4-state Potts chain, with J₁, J₂, J₃ and J₄

Each site of an infinite chain has a colour s, which is a, b, c or d. The energy is the sum over i of w = J₁δ(sᵢ₋₁, sᵢ) + J₂δ(sᵢ₋₂, sᵢ) + J₃δ(sᵢ₋₃, sᵢ) + J₄δ(sᵢ₋₄, sᵢ). Bound the least energy per site, E₀, over all sequences, for (J₁, J₂, J₃, J₄) = (3, 1, 2, 1), (−2, 2, 2, −1) and (−4, −1, 3, −1).

The colours are equivalent, so after each step they are renamed in order of first appearance in the state. A sequence is a walk v → v′ on 15 states, the last four symbols, and w(x) is the cost of appending x. For any function u, u(v′) − u(v) telescopes, so E₀ ≥ min [w + u(v′) − u(v)] over all steps. Any cycle's mean cost is an upper bound, and the best u reaches the minimum mean cycle.

For (3, 1, 2, 1), no step is cheaper than appending b to aaaa, so E₀ ≥ 0. Let fₖ(v) = min [w + fₖ₋₁(v′)], with f₀ = 0, be the least cost of k steps from v.

v | w(a) | w(b) | w(c) | w(d) | f₁ | f₂ | f₃ | f₄
aaaa | 7 | 0 | 0 | 0 | 0 | 0 | 0 | 1
aaab | 4 | 3 | 0 | 0 | 0 | 0 | 1 | 1
aaba | 6 | 1 | 0 | 0 | 0 | 0 | 1 | 1
aabb | 3 | 4 | 0 | 0 | 0 | 0 | 0 | 1
aabc | 3 | 1 | 3 | 0 | 0 | 1 | 1 | 1
abaa | 5 | 2 | 0 | 0 | 0 | 0 | 0 | 1
abab | 2 | 5 | 0 | 0 | 0 | 0 | 1 | 1
abac | 2 | 2 | 3 | 0 | 0 | 1 | 1 | 1
abba | 4 | 3 | 0 | 0 | 0 | 0 | 1 | 1
abbb | 1 | 6 | 0 | 0 | 0 | 0 | 0 | 1
abbc | 1 | 3 | 3 | 0 | 0 | 0 | 1 | 1
abca | 4 | 2 | 1 | 0 | 0 | 1 | 1 | 1
abcb | 1 | 5 | 1 | 0 | 0 | 0 | 1 | 1
abcc | 1 | 2 | 4 | 0 | 0 | 0 | 0 | 1
abcd | 1 | 2 | 1 | 3 | 1 | 1 | 1 | 2

Cutting the walk into free pieces of k steps gives E₀ ≥ min fₖ/k = 0, 0, 0, 1/4. Karp's algorithm finds the cycle (abacdcbabdcd), which gives E₀ ≤ 1/3, leaving gaps of 5.0%, 5.0%, 5.0%, 1.3%. Gaps are relative to the full range of the energy per site, from the minimum to the maximum mean cycle, 20/3. Take u = min [fₖ − (1/3)k] over k = 0 to 4. Then no excess Δ = w + u(v′) − u(v) − 1/3 is negative:

v | u | Δ(a) | Δ(b) | Δ(c) | Δ(d)
aaaa | −1 | 20/3 | 0 | 0 | 0
aaab | −2/3 | 11/3 | 7/3 | 0 | 0
aaba | −2/3 | 16/3 | 2/3 | 0 | 0
aabb | −1 | 3 | 11/3 | 0 | 0
aabc | −1/3 | 8/3 | 1/3 | 2 | 0
abaa | −1 | 14/3 | 2 | 0 | 0
abab | −2/3 | 5/3 | 13/3 | 0 | 0
abac | −1/3 | 4/3 | 5/3 | 2 | 0
abba | −2/3 | 10/3 | 8/3 | 0 | 0
abbb | −1 | 1 | 17/3 | 0 | 0
abbc | −2/3 | 1 | 8/3 | 7/3 | 0
abca | −1/3 | 3 | 5/3 | 1/3 | 0
abcb | −2/3 | 1 | 13/3 | 2/3 | 0
abcc | −1 | 1 | 2 | 11/3 | 0
abcd | 0 | 2/3 | 4/3 | 0 | 5/3

Δ vanishes along abcd → abcb → abac → abcd, which repeats (abacdcbabdcd), so E₀ = J₂/3 = 1/3. No other cycle ties. Now vary J₂ alone. As E₀ is concave, certificates at the crossings and limits (not shown) prove the whole table.

a ground state | E₀ | range
(ab) | 1 + J₂ | J₂ ≤ −2
(ababcdcd) | J₂/2 | −2 ≤ J₂ ≤ 0
(abacdcbabdcd) | J₂/3 | 0 ≤ J₂ ≤ 9/4
(aabcddabccdabbcd) | 3/4 | J₂ ≥ 9/4

For (−2, 2, 2, −1), no step is cheaper than appending a to abba, so E₀ ≥ −2 − 1 = −3.

v | w(a) | w(b) | w(c) | w(d) | f₁ | f₂ | f₃ | f₄
aaaa | 1 | 0 | 0 | 0 | 0 | −2 | −2 | −4
aaab | 3 | −2 | 0 | 0 | −2 | −2 | −4 | −5
aaba | −1 | 2 | 0 | 0 | −1 | −2 | −3 | −5
aabb | 1 | 0 | 0 | 0 | 0 | −2 | −3 | −4
aabc | 1 | 2 | −2 | 0 | −2 | −3 | −5 | −6
abaa | −1 | 2 | 0 | 0 | −1 | −2 | −4 | −4
abab | 1 | 0 | 0 | 0 | 0 | −2 | −3 | −5
abac | 1 | 2 | −2 | 0 | −2 | −3 | −5 | −6
abba | −3 | 4 | 0 | 0 | −3 | −3 | −5 | −6
abbb | −1 | 2 | 0 | 0 | −1 | −3 | −3 | −5
abbc | −1 | 4 | −2 | 0 | −2 | −3 | −4 | −6
abca | −3 | 2 | 2 | 0 | −3 | −4 | −6 | −7
abcb | −1 | 0 | 2 | 0 | −1 | −3 | −4 | −6
abcc | −1 | 2 | 0 | 0 | −1 | −3 | −4 | −5
abcd | −1 | 2 | 2 | −2 | −2 | −3 | −5 | −6

So E₀ ≥ min fₖ/k = −3, −2, −2, −7/4. Karp's algorithm finds the cycle (aabccabbc), which gives E₀ ≤ −4/3, leaving gaps of 50%, 20%, 20%, 13%. Gaps are relative to the full range, 10/3. Take u = min [fₖ + (4/3)k] over k = 0 to 4. Then no excess Δ = w + u(v′) − u(v) + 4/3 is negative:

v | u | Δ(a) | Δ(b) | Δ(c) | Δ(d)
aaaa | 0 | 7/3 | 2/3 | 2/3 | 2/3
aaab | −2/3 | 5 | 0 | 1 | 1
aaba | 0 | 1/3 | 10/3 | 1/3 | 1/3
aabb | 0 | 2/3 | 1 | 2/3 | 2/3
aabc | −1 | 4/3 | 11/3 | 0 | 4/3
abaa | 0 | 0 | 5/3 | 2/3 | 2/3
abab | 0 | 7/3 | 4/3 | 1/3 | 1/3
abac | −1 | 8/3 | 7/3 | 0 | 4/3
abba | −5/3 | 0 | 7 | 2 | 2
abbb | −1/3 | 0 | 11/3 | 1 | 1
abbc | −2/3 | 0 | 6 | 0 | 1
abca | −2 | 0 | 10/3 | 14/3 | 7/3
abcb | −2/3 | 0 | 2 | 4 | 1
abcc | −1/3 | 0 | 2 | 4/3 | 1
abcd | −1 | 1/3 | 7/3 | 11/3 | 0

Δ vanishes along abcc → abbc → aabc → abcc, which repeats (aabccabbc), so E₀ = (J₁ + 2J₄)/3 = −4/3. No other cycle ties. Now vary J₄ alone.

a ground state | E₀ | range
(abcd) | J₄ | J₄ ≤ −2
(aabccabbc) | (2J₄ − 2)/3 | −2 ≤ J₄ ≤ −1/2
(aabbcc) | −1 | J₄ ≥ −1/2

For (−4, −1, 3, −1), no step is cheaper than appending a to abaa, so E₀ ≥ −4 − 1 − 1 = −6.

v | w(a) | w(b) | w(c) | w(d) | f₁ | f₂ | f₃ | f₄
aaaa | −3 | 0 | 0 | 0 | −3 | −6 | −9 | −12
aaab | 1 | −4 | 0 | 0 | −4 | −9 | −11 | −14
aaba | −2 | −1 | 0 | 0 | −2 | −8 | −10 | −13
aabb | 2 | −5 | 0 | 0 | −5 | −7 | −10 | −15
aabc | 2 | −1 | −4 | 0 | −4 | −9 | −11 | −14
abaa | −6 | 3 | 0 | 0 | −6 | −8 | −11 | −16
abab | −2 | −1 | 0 | 0 | −2 | −7 | −9 | −12
abac | −2 | 3 | −4 | 0 | −4 | −9 | −11 | −14
abba | −5 | 2 | 0 | 0 | −5 | −10 | −12 | −15
abbb | −1 | −2 | 0 | 0 | −2 | −5 | −10 | −12
abbc | −1 | 2 | −4 | 0 | −4 | −9 | −11 | −14
abca | −5 | 3 | −1 | 0 | −5 | −10 | −12 | −15
abcb | −1 | −1 | −1 | 0 | −1 | −7 | −10 | −12
abcc | −1 | 3 | −5 | 0 | −5 | −7 | −10 | −15
abcd | −1 | 3 | −1 | −4 | −4 | −9 | −11 | −14

So E₀ ≥ min fₖ/k = −6, −5, −4, −4. Karp's algorithm finds the cycle (aaabbb), which gives E₀ ≤ −10/3, leaving gaps of 42%, 26%, 11%, 11%. Gaps are relative to the full range, 19/3. Take u = min [fₖ + (10/3)k] over k = 0 to 4. Then no excess Δ = w + u(v′) − u(v) + 10/3 is negative:

v | u | Δ(a) | Δ(b) | Δ(c) | Δ(d)
aaaa | 0 | 1/3 | 1 | 1 | 1
aaab | −7/3 | 16/3 | 0 | 10/3 | 10/3
aaba | −4/3 | 0 | 10/3 | 7/3 | 7/3
aabb | −5/3 | 11/3 | 0 | 8/3 | 8/3
aabc | −7/3 | 13/3 | 13/3 | 0 | 10/3
abaa | −8/3 | 0 | 17/3 | 11/3 | 11/3
abab | −1/3 | 4/3 | 0 | 4/3 | 4/3
abac | −7/3 | 10/3 | 16/3 | 0 | 10/3
abba | −10/3 | 0 | 22/3 | 13/3 | 13/3
abbb | 0 | 0 | 4/3 | 1 | 1
abbc | −7/3 | 7/3 | 19/3 | 0 | 10/3
abca | −10/3 | 0 | 19/3 | 16/3 | 13/3
abcb | −1/3 | 1/3 | 0 | 7/3 | 4/3
abcc | −5/3 | 5/3 | 14/3 | 0 | 8/3
abcd | −7/3 | 7/3 | 16/3 | 13/3 | 0

Δ vanishes along abbb → aaab → aabb → abbb, which repeats (aaabbb), so E₀ = (2J₁ + J₂ + J₄)/3 = −10/3. No other cycle ties. Now vary J₄ alone.

a ground state | E₀ | range
(a) | J₄ − 2 | J₄ ≤ −3/2
(aaabbb) | (J₄ − 9)/3 | −3/2 ≤ J₄ ≤ 0
(aaabbbccc) | −3 | J₄ ≥ 0